A renormalized lower bound for a spin-½ chain with XIZ, ZIX, XZ and ZX terms

Each site n ∈ ℤ has a spin ½, with Pauli matrices Xₙ, Yₙ, Zₙ, and

H = Σₙ [XₙZₙ₊₂ + ZₙXₙ₊₂ − XₙZₙ₊₁ − ZₙXₙ₊₁].

Bound the ground-state energy per site, e, by consistent marginals that a matrix-product tensor compresses.

Bounds are rounded outwards (lower ones down, upper ones up). Gaps come from the printed numbers.

Turning every second spin by π about y makes the summand XₙZₙ₊₂ + ZₙXₙ₊₂ + XₙZₙ₊₁ + ZₙXₙ₊₁, and all below is in that frame. Take the matrix-product state with A(↑) = [[15, −2], [2, 6]] and A(↓) = [[−6, −4], [4, −3]]. On the entries 11, 12, 22 of a symmetric M, its transfer map M → ΣAMAᵀ is [[261, −12, 20], [6, 88, 0], [20, 0, 45]], with leading eigenvalue 262.43. Contracting with the left and right fixed points [[0.916, −0.032], [−0.032, 0.084]] and [[0.916, 0.032], [0.032, 0.084]] (shown rounded) gives ⟨XₙZₙ₊₂⟩ = −0.4980, ⟨ZₙXₙ₊₂⟩ = −0.4980, ⟨XₙZₙ₊₁⟩ = −0.5528 and ⟨ZₙXₙ₊₁⟩ = −0.5528, so e ≤ −2.1016. Bond dimension χ = 32 gives e ≤ −2.1393. The best product state found has −2.0000, which puts the correlation energy at about 0.1393. Gaps to −2.1393, in brackets below, are fractions of that.

Minimizing the energy over density matrices of a window whose left and right marginals agree gives e ≥ −2.450 on 3 sites (223%), −2.450 on 4 (223%), −2.166 on 5 (19%), −2.158 on 6 (13%) and −2.1482 on 7 (6.4%), the last in 2 s.

Beyond six sites, keep only ω = (1⊗W⊗1)ρ(1⊗W⊗1)ᵀ, of side 4χ², where W sends the inner spins to the product of their matrices: ↑↑ → [[221, −42], [42, 32]], ↑↓ → [[−98, −54], [12, −26]], ↓↑ → [[−98, −12], [54, −26]], ↓↓ → [[20, 36], [−36, −7]], and so on. If R and L multiply in one more spin's matrix on the right and on the left, the next length's ω′ ⪰ 0 has tr_right ω′ = (1⊗R)ω(1⊗R)ᵀ and tr_left ω′ = (L⊗1)ω(L⊗1)ᵀ. The true state meets all these conditions whatever the tensor, so each entry below is a lower bound on e. A column ends when it stalls, closes the gap or grows costly.

sites | side of ρ | the tensor above | a χ = 3 tensor with energy −2.1359 | a χ = 4 tensor with energy −2.1391
8 | 256 | −2.155 (11%), 0.4 s | −2.150 (7.7%), 1 s | −2.1482 (6.4%), 5 s
12 | 4096 | −2.15401 (11%), 0.6 s | −2.1486 (6.7%), 3 s | −2.1429 (2.6%), 16 s
16 | 65536 | −2.154 (11%), 0.9 s | −2.1485 (6.6%), 4 s | −2.1428 (2.5%), 30 s
24 | 2²⁴ | not run | not run | −2.1428 (2.5%), 50 s

Compression leaves a gap of 0.0035 at best in this table, 2.5 times smaller than the 0.0089 of seven full sites. A random χ = 2 tensor gives −2.154 (11%) on 12 sites, which beats the tensor above there. Altogether −2.1428 ≤ e ≤ −2.1393. The lower bound comes from the table's entry for 24 sites and χ = 4, and the upper from the state with χ = 32, by separate certificates that are not printed.

uncertified mean, in the turned frame | optimum on 24 sites, χ = 4 | a trial state of large χ
XₙZₙ₊₂ | −0.5523 | −0.5468
ZₙXₙ₊₂ | −0.5523 | −0.5468
XₙZₙ₊₁ | −0.5191 | −0.5228
ZₙXₙ₊₁ | −0.5191 | −0.5228